The number of promoted electrons in HSN from density matrices under an energy cap

HSN lies in the yz plane, with z pointing from S to N and H on the +y side. It has S–H = 1.44 Å, S–N = 1.51 Å and ∠HSN = 111°. Ĥ is the Coulomb Hamiltonian of 10 electrons (14 more are frozen) in 8 orbitals: 7a′² 8a′² 9a′² 2a″² 10a′² of Hartree–Fock (RHF) in cc-pVDZ, and the 3 virtual combinations closest to the STO-3G space. Its rounded integrals define a finite-basis problem, not the continuum one. Energies are in mEh, with totals counted from E(RHF) = −452.445 Eh. The Fock levels are 7a′ −843 (55% on S), 8a′ −600 (44% on S), 9a′ −525 (64% on N), 2a″ −481 (75% on S), 10a′ −381 (65% on N), 3a″ 152 (75% on N), 11a′ 335 (48% on S) and 12a′ 525 (56% on S). Percentages are uncertified weights of orbitals on atoms and, below, of vectors in excitations i → a of the RHF determinant (only the largest are listed).

ψ is the lowest of 616 ¹A′ states (in Cs), and A is the number of promoted electrons, the total occupation of the orbitals that RHF leaves empty. Operators are projected on these states. Enclose ⟨A⟩ in ψ by semidefinite programs over the 616 elements of the one- and two-electron density matrices, given the electron number N, the spin S and an upper bound U on the energy. Bounds are rounded outwards. Widths are taken from the printed bounds; other table entries, intermediate steps and diagnostics use unrounded values.

The one-electron matrix of A has the rounded eigenvalues 0 (×5), 1 (×3). Filling the unrounded ones from either end with 5 pairs gives A₋ = 0 ≤ A ≤ A₊ = 6. Every state has ⟨O†O⟩ ≥ 0 for O ~ aa (D), a†a† (Q) and a†a (G), and ⟨O†O + OO†⟩ ≥ 0 for aaa (T1). For O ~ a†a that keep its spin and spatial symmetry, the eigenstate ψ also obeys 16 Brillouin equations ⟨[Ĥ, O]⟩ = 0 (B) and, being the lowest, stability, ⟨[O†, [Ĥ, O]]⟩ ≥ 0 (St). So ⟨A⟩ lies between the extremes of A over all density matrices that pass these tests and have ⟨Ĥ⟩ ≤ U; no gap is needed. With U = −80.55, from full CI, verified dual solutions give these intervals, whose widths are in units of 0.168, the distance from RHF's 0 to the uncertified true 0.168:
conditions | largest block | seconds | energy ≥ | ⟨A⟩ | width
D and occupations ≤ 2 | 24 | 0.26 | −4988 | [A₋, A₊] | 36
DQ | 24 | 0.41 | −634 | [0.00, 3.80] | 23
DQG | 40 | 0.70 | −93 | [0.08, 0.43] | 2.1
DQG + B | 40 | 0.75 | −93 | [0.08, 0.42] | 2.0
DQG + T1 | 94 | 2.3 | −87.7 | [0.09, 0.35] | 1.5
DQG + T1 + B | 94 | 2.2 | −87.7 | [0.09, 0.35] | 1.5

B removes under 3% of the DQG width. It cannot raise the energy bound, since the relaxed set is closed under orbital rotations. T1 takes the distance from that bound to U from 12.45 to 7.15, for which a square-root law predicts a width of 0.35×√(7.15/12.45) ≈ 0.27; it is 0.26. Keeping occupations between 0 and 2, DQG + B gives [0.07, 0.45] without D, [0.05, 0.97] without Q and [0.01, 3.72] without G.

On states of this N and S, with the squares O†O sorted by O's spin, the DQG certificates read, with rounded multipliers, A − 0.08 ⪰ 0.00409(U − Ĥ) + squares, whose mean in ψ includes 44% from singlet G, 21% from triplet G and 20% from triplet Q; and 0.43 − A ⪰ 0.0120(U − Ĥ) + squares, whose mean in ψ includes 46% from singlet G, 23% from singlet Q and 15% from triplet G. DQG's extreme one-electron density matrices (uncertified) differ most in:
element | of A | at the minimum | in ψ | at the maximum
3a″ | 1 | 0.040 | 0.085 | 0.274
10a′ | 0 | 1.983 | 1.960 | 1.817
2a″–3a″ | 0 | 0.059 | 0.134 | 0.185
10a′–11a′ | 0 | 0.042 | 0.096 | 0.157
The minimum has |⟨[Ĥ, O]⟩| = 29 for the rotation of 2a″ into 3a″, and a violated doublet T1 condition, led by a(10a′) a(10a′) a(11a′). The maximum has |⟨[Ĥ, O]⟩| = 31 for the rotation of 2a″ into 3a″, and a violated doublet T1 condition, led by a(10a′) a(10a′) a(11a′).

Looser caps give these intervals, beside the extremes over genuine states under the same cap:
cap U | all ¹A′ states (uncertified) | DQG | DQG + B | DQG + B + St
none | – | [A₋, A₊] | [A₋, A₊] | [A₋, 4.46]
0 (RHF) | [0.00, 0.88] | [A₋, 1.16] | [A₋, 1.14] | [A₋, 1.14]
−74.9 (CISD) | [0.09, 0.28] | [0.06, 0.49] | [0.06, 0.48] | [0.06, 0.48]
−80.55 (full CI) | [0.1636, 0.1721] | [0.08, 0.43] | [0.08, 0.42] | [0.08, 0.42]

With no cap, B and St leave 74% of DQG's interval, and B alone 100%. Every other configuration has A ≥ 1, so the RHF determinant has a weight of at least 0.65 in ψ.